12 repelling beads joined by 18 springs

Classical beads a to l move in three dimensions. Each of the springs ab, al, bc, bk, cd, cj, cl, de, dg, ef, fg, fk, gh, gl, hi, hk, ij, jk has the energy r²/2, and each of the 66 pairs of beads adds 1/r, r being their distance. Springs can cross. Enclose the lowest energy E₀.

Bounds are rounded outwards (lower ones down, upper ones up), the best c down, and energies in other dimensions up. Unless stated otherwise, gaps come from the printed bounds, and shares of the gap are rounded so that they add up.

For any w > 0, 1/r ≥ m(w) − wr²/2 with m = (3/2)w^(1/3), and equality at w = 1/r³. Giving each pair a weight w leaves Σ m(w) plus a quadratic form in the positions, with the matrix Ω = L − L(w), where L is the springs' graph Laplacian and L(w) that of the weights. So Ω ⪰ 0 proves E₀ ≥ Σ m(w).

Equal weights. The degrees are 2, 3, 4, 3, 2, 3, 4, 3, 2, 3, 4, 3, and det(λ − L) = λ(λ − 3)(λ² − 9λ + 16)(λ⁴ − 12λ³ + 49λ² − 78λ + 39)². Its lowest nonzero root, 0.9257, must cover the eigenvalue 12w of L(w), so w = 0.07714 (rounded down) and E₀ ≥ 42.14.

Paths. There are 18, 27, 18, 3 pairs at graph distances D = 1, 2, 3, 4. Try w = c/D³. By Cauchy–Schwarz a pair's r² is at most D times the sum of r² along a shortest path, so it loads each spring there by c/D², shared equally among such paths. The loads, divided by c, are
bk cd cj fk gh gl: 1 + 4/4 + (39/10)/9 + (3/5)/16 = 2.4708
bc cl dg fg hk jk: 1 + 3/4 + (27/10)/9 + (2/5)/16 = 2.075
ab al de ef hi ij: 1 + 2/4 + (12/5)/9 + 1/16 = 1.8292
Loads up to 1 keep Ω ⪰ 0, so c ≈ 0.4047. The unrounded c gives m ≈ 1.1095, 0.5548, 0.3698, 0.2774 and E₀ ≥ 42.43. Testing Ω directly allows c = 0.5518, for 47.05.

Free weights. E is convex in the Gram matrix of the beads, so its minimum in 11 dimensions is easy to find, and its unrounded distances give the best w, here rounded down.
pairs | D | r | w | m | r in 3D
ab al de ef hi ij | 1 | 1.275 | 0.482 | 1.1761 | 1.24–1.35
bc cl dg fg hk jk | 1 | 1.265 | 0.494 | 1.1858 | 1.05–1.34
bk cd cj fk gh gl | 1 | 1.540 | 0.273 | 0.9731 | 1.51–1.69
ac eg ik | 2 | 1.869 | 0.153 | 0.8023 | 1.53–1.91
ag ak ce ci ek gi | 2 | 2.620 | 0.0556 | 0.5725 | 2.62–2.81
bd bh dh fj fl jl | 2 | 2.491 | 0.0646 | 0.6019 | 2.43–2.72
bf dj hl | 2 | 2.545 | 0.0606 | 0.5892 | 2.69–2.92
bj dl fh | 2 | 1.862 | 0.154 | 0.8040 | 1.76–1.79
bl df hj | 2 | 1.571 | 0.257 | 0.9537 | 1.44–1.81
cg ck gk | 2 | 1.635 | 0.228 | 0.9164 | 1.43–1.72
ad aj bi eh el fi | 3 | 2.895 | 0.0412 | 0.5181 | 2.68–3.01
af ah be di ej il | 3 | 3.279 | 0.0283 | 0.4571 | 3.32–3.61
bg cf ch dk gj kl | 3 | 2.215 | 0.092 | 0.6772 | 2.06–2.43
ae ai ei | 4 | 3.814 | 0.018 | 0.3931 | 3.83–4.10
Ω has the diagonal 0.597, 0.989, 1.562, 0.989, 0.597, 0.989, 1.562, 0.989, 0.597, 0.989, 1.562, 0.989, and exact elimination finds only the positive pivots 0.597, 0.539, 1.26, 0.614, 0.205, 0.396, 0.111, 0.131, 0.009, 0.006, 0.003. So E₀ ≥ 50.34. Weights of 14 digits (0.01 s) give 50.37, and with the best of 150 descents in 3D,
50.37 ≤ E₀ ≤ 50.77.

Relative to the upper bound, the gap is 17% with equal weights, 16% with paths, 7.3% with the best c and 0.79% with free weights. The relaxed optimum spans 4 dimensions (numerically), with Σx² = 12.5, 12.5, 2.28, 2.28 along its principal axes. The trial has Σx² = 14.4, 13.6, 2.95. Of the gap, from unrounded values, 18.4% is the quadratic form Ω, and the tangents lose 81.6%, led by the rows of bc (28.0%), bl (8.5%) and cg (8.4%). The best energies found in 1D (69.61) and in 2D (51.48) obey the same bound.